How much frustration a ferromagnet on the simplex-decorated quartz net survives, J = (−1, −0.25, J₃, −1)

Spins 1/2 sit on the infinite quartz net with every site replaced by a fully connected group of sites, one for each of its bonds. Its 3D cell has twelve sites (A1 to A12), and A12(−1,−1,0) is A12 shifted by (−1,−1,0) cells. Each cell's 24 bonds form four symmetry classes:
class 1, J₁ = −1: A1–A3, A2–A9, A4–A7, A5–A11, A6–A10, A8–A12 (making dimers)
class 2, J₂ = −0.25: A1–A12, A2–A4, A3–A8, A5–A6, A7–A9, A10–A11 (making dimers)
class 3, J₃ > 0: A1–A8, A2–A7, A3–A12, A4–A9, A5–A10, A6–A11 (making dimers)
class 4, J₄ = −1: A1–A2, A3–A5, A4–A12(−1,−1,0), A6–A8(0,−1,0), A7–A10(−1,0,−1), A9–A11(0,0,−1) (making dimers)
H = Σ J Sᵢ·Sⱼ counts each bond once, with ħ = 1. Bound J₃*, the largest J₃ at which the fully polarized state is a ground state.

Bounds are rounded outwards (lower ones down, upper ones up). Gaps and percentages come from the printed bounds.

Let p₁, p₂, p₃, p₄ average the singlet projector Π = 1/4 − S·S by class. A cell's energy exceeds the polarized state's by 6p₁ + 1.5 p₂ − 6J₃p₃ + 6p₄. Three spins obey aΠ₁₂ + bΠ₂₃ ≥ Π₁₃/(1/a + 1/b) for a, b > 0, like conductances in series. The path A1–A12–A8 spans a class-3 bond. Sharing each ferromagnetic coupling among that path's symmetry copies gives 1 to its one class-1 bond and 1/4 to its one class-2 bond. So J₃* ≥ 1/(1 + 4) = 1/5.

To test magnons of long wavelength, tilt the spins by small angles proportional to u = 0, 0, 0, −1, 0, 0, −1, 0, 0, 0, 0, 0 on A1, A2, A3, A4, A5, A6, A7, A8, A9, A10, A11, A12, growing by 1, 0 and 0 per cell along the axes. A bond's Π is then proportional to (Δu)², and by class Σ(Δu)² is 0, 2 × 1² = 2, 2 × 1² = 2 and 0. So J₃* ≤ (0.25 × 2)/2 = 1/4 = 0.25.

Each of these optimized states lies below the polarized one for J₃ over its entry, by interval arithmetic.
state | J₃* ≤
twelve unentangled spins, repeated by (1,0,0) (0,1,0) (0,0,1), with p₃ = 0.50 | 0.251
two 12-site clusters, repeated by (1,1,−1) (1,0,0) (0,1,1), with p₃ = 0.57 | 0.232
one 12-site cluster joined by two 4-site gates, repeated by (1,0,0) (0,1,0) (0,0,1), with p₃ = 0.58 | 0.232
A search for compact bound states of two, three or four magnons found none that beats one magnon.

Spread the coefficients of 6p₁ + 1.5 p₂ − 6J₃p₃ + 6p₄ over a cluster to make an operator W, perhaps with added terms whose weights cancel over equivalent places. If W ≥ 0, then summing its symmetry copies shows that no state lies below the polarized one, so J₃* ≥ J₃. Here are six of 50 clusters tried with tuned weights, each the best trade-off of bound and simplicity in its size range, except III, picked as a weaker contrast:
I, a class-1 bond with its four neighbours: A1, A3, A8, A12, A2, A5
II, a class-4 bond with its six neighbours: A1, A2, A3, A9, A4, A12, A7, A8
III, a tetrahedron with its four neighbours: A1, A3, A8, A12, A2, A5, A6(0,1,0), A4(1,1,0)
IV, a class-4 bond with its six neighbours and two further sites: A1, A2, A3, A9, A4, A12, A7, A8, A5, A11(0,0,−1)
V, a class-1 bond with its four neighbours and six further sites: A1, A3, A8, A12, A2, A5, A9, A11, A4, A6, A7, A10
VI, a class-1 bond with its four neighbours and eight further sites: A1, A3, A8, A12, A2, A5, A9, A11, A4, A6, A7, A10, A6(0,1,0), A4(1,1,0)
The table has the best J₃ at which a search by Newton's method certified each, to 0.001, with the number of free weights in brackets.
cluster | sites | equal weights | tuned weights | added pair terms | added four-site terms | gap relative to 0.232 | seconds
I | 6 | 0.218 | 0.218 (1) | none free | none free | 6.0% | 0.2
II | 8 | 0.216 | 0.221 (3) | none free | none free | 4.7% | 0.5
III | 8 | 0.218 | none free | none free | none free | 6.0% | 0.2
IV | 10 | 0.221 | 0.222 (4) | 0.222 (7) | 0.222 (25) | 4.3% | 3
V | 12 | 0.219 | 0.223 (7) | 0.223 (13) | not run | 3.9% | 7
VI | 14 | 0.218 | 0.223 (8) | 0.224 (18) | not run | 3.4% | 40

At J₃ = 0.22, number the sites of II from 1 to 8 and share out these weights evenly:
Π, class 1, total 6: 2.6 over 1–3, 2–4; 3.4 over 5–7, 6–8
Π, class 2, total 1.5: 1.1 over 1–6, 2–5; 0.4 over 3–8, 4–7
Π, class 3, total −1.32: −1.02 over 1–8, 2–7; −0.3 over 3–6, 4–5
Π, class 4, total 6: 6 over 1–2
Interval Cholesky factorization proves W ≥ 0.0027 outside the polarized multiplet, where it vanishes, so J₃* ≥ 0.22. The table's 0.221 comes from a separate certificate at that J₃, with the weights tuned to seven decimals.

The best lower bound is the table's entry for VI with added pair terms, whose certificate isn't printed. So 0.224 ≤ J₃* ≤ 0.232. Cluster VI closes 75% of the distance from 0.2 to 0.232. The softest single magnon found would put the threshold at 0.250, which the state of two 12-site clusters proves too high by at least 0.018.